Lowest level of a quantum-well structure with 100 meV barriers

In this cross-section the outer rectangles reach to infinity. The inner columns are 3, 5 and 4 nm wide, and the inner rows, from the top, 6 and 3 nm high.

  1    2    3   [4]   5
  6    7   [8]  [9]  10
 11  [12] [13] [14]  15
 16  [17]  18  [19]  20

Brackets mark the well material, with V = 0 and effective mass m = 0.06. Elsewhere V = 100 meV and m = 0.067. Bound the lowest level E of −∇·c∇ + V in the plane, where c = (38.1/m) meV·nm², and its binding energy below the continuum of the quantum wells. Where is the coarse lower bound's slack?

Bounds, including those on the binding energy, are rounded outwards (lower ones down, upper ones up). Gaps and binding energies come from the printed bounds.

In meV and nm, c = 635.0 in the well and 568.7 outside. Motion along any one column or row costs at least that line's one-dimensional lowest level ε.

line | well widths | ε ≥
column 1, 6, 11, 16 | no well | 100
column 2, 7, 12, 17 | unbounded | 0
column 3, 8, 13, 18 | 9 nm | 29.5
column 4, 9, 14, 19 | unbounded | 0
column 5, 10, 15, 20 | no well | 100
row 1, 2, 3, 4, 5 | 4 nm | 62.8
row 6, 7, 8, 9, 10 | 9 nm | 29.5
row 11, 12, 13, 14, 15 | 12 nm | 20.5
row 16, 17, 18, 19, 20 | 3 nm and 4 nm | 58.8

The outermost lines put the continuum's edge between 58.8201 and 58.8202. With ε as the potential along the other axis, and the smaller c throughout, the adiabatic bound is E ≥ 34.0 by columns and 43.7 by rows. Hard walls around a 9×9 nm rectangle give E ≤ 635.0×2π²/81 ≤ 154.8, too high to show binding.

Hersch's method gives each shared border its own number p, and adds p∫ψ² over that border to the energy on one side and −p∫ψ² on the other, which changes nothing in total. Each rectangle then separates into intervals with these Robin coefficients at their ends (c∂ψ/∂n + pψ = 0), and E is at least the lowest rectangle's level. The table gives each interval's two coefficients and its ground state, with rounded constants and coordinates measured within the rectangle, and adds up the exact levels, each rounded down.

rectangle | x ends: ground state | y ends: ground state | level ≥
1 | (open, −146): exp(0.257x) | (−98, open): exp(−0.172y) | 100 − 37.5 − 16.9 = 45.6
2 | (146, −126): sinh(0.209x + 1.1) | (−129, open): exp(−0.227y) | 100 − 24.9 − 29.3 = 45.8
3 | (126, −102): sinh(0.171x + 1.0) | (−146, open): exp(−0.257y) | 100 − 16.7 − 37.5 = 45.8
4 | (102, 166): cos(0.301x − 0.49) | (−87, open): exp(−0.137y) | 57.6 − 12.0 = 45.6
5 | (−166, open): exp(−0.292x) | (−56, open): exp(−0.0985y) | 100 − 48.5 − 5.6 = 45.9
6 | (open, −175): exp(0.308x) | (−48, 98): sin(0.00957(6−y) + 0.055) | 100 − 53.9 + 0.05 = 46.15
7 | (175, −178): cosh(0.314x + 2.3) | (−49, 129): sin(0.0551(6−y) + 0.24) | 100 − 56.1 + 1.7 = 45.6
8 | (178, 10): cos(0.204x − 0.94) | (14, 146): cos(0.175y − 0.13) | 26.3 + 19.3 = 45.6
9 | (−10, 192): cos(0.218x + 0.072) | (21, 87): cos(0.155y − 0.21) | 30.2 + 15.3 = 45.5
10 | (−192, open): exp(−0.338x) | (15, 56): cos(0.136y − 0.19) | 100 − 64.9 + 10.5 = 45.6
11 | (open, −217): exp(0.382x) | (43, 48): cos(0.226y − 0.32) | 100 − 82.9 + 29.1 = 46.2
12 | (217, −99): sin(0.0854x + 0.25) | (82, 49): cos(0.255y − 0.47) | 4.6 + 41.1 = 45.7
13 | (99, 8): cos(0.166x − 0.75) | (121, −14): cos(0.210y − 0.74) | 17.4 + 28.1 = 45.5
14 | (−8, 191): cos(0.220x + 0.057) | (77, −21): cos(0.153y − 0.67) | 30.8 + 14.7 = 45.5
15 | (−191, open): exp(−0.336x) | (50, −15): cos(0.131y − 0.59) | 100 − 64.2 + 9.7 = 45.5
16 | (open, −170): exp(0.299x) | (open, −43): exp(0.0756y) | 100 − 50.9 − 3.3 = 45.8
17 | (170, 31): cos(0.298x − 0.73) | (open, −82): exp(0.129y) | 56.4 − 10.6 = 45.8
18 | (−31, −89): cosh(0.223x − 0.25) | (open, −121): exp(0.213y) | 100 − 28.4 − 25.8 = 45.8
19 | (89, 168): cos(0.294x − 0.44) | (open, −77): exp(0.121y) | 54.9 − 9.4 = 45.5
20 | (−168, open): exp(−0.295x) | (open, −50): exp(0.0879y) | 100 − 49.7 − 4.4 = 45.9

Hence E ≥ 45.5, set by rectangles 9, 13, 14, 15 and 19. Subdividing tightens this. Each row below uses the optimal p on its grid for the lower bound, and Rayleigh–Ritz with piecewise biquadratic functions for the upper one. Those end in exponential tails.

parts per inner side | per open side | numbers p | lower | upper | gap/binding | time
1 | 1 | 31 | 45.70 | 47.10 | 11% | 9 ms
2 | 2 | 142 | 46.12 | 46.42 | 2.4% | 20 ms
4 | 4 | 604 | 46.242 | 46.289 | 0.37% | 50 ms
8 | 8 | 2488 | 46.270 | 46.282 | 0.096% | 0.2 s
16 | 17 | 10676 | 46.2782 | 46.2810 | 0.022% | 1.3 s

It binds by 12.5391 to 12.5420 meV (the table divides by the first), where the adiabatic bound allows 15.2 and the certificate 13.4.

With undivided rectangles, the best p makes all 20 levels equal, and their Lagrange multipliers act as probabilities. On the best trial state the 20 inequalities have a total slack of 46.2810 − 45.70 ≈ 0.58. The shares, uncertified, are:

rectangle | multiplier | trial probability | slack
8 | 22.0% | 21.8% | 8.8%
9 | 16.7% | 17.3% | 5.4%
13 | 11.2% | 10.9% | 5.9%
14 | 7.8% | 8.3% | 3.1%
19 | 8.1% | 7.9% | 10.6%
18 | 5.9% | 6.2% | 17.6%
4 | 6.5% | 5.9% | 10.1%
3 | 3.3% | 3.5% | 16.3%
10 | 2.9% | 3.2% | 0.3%
7 | 2.7% | 2.8% | 4.2%
17 | 2.7% | 2.5% | 6.0%
12 | 2.5% | 2.4% | 3.7%
20 | 2.1% | 2.0% | 2.3%
15 | 1.4% | 1.5% | 0.2%
5 | 1.8% | 1.5% | 2.1%
16 | 1.0% | 0.8% | 1.9%
6 | 0.5% | 0.5% | 0.2%
11 | 0.5% | 0.5% | 0.6%
2 | 0.3% | 0.4% | 0.6%
1 | 0.1% | 0.1% | 0.1%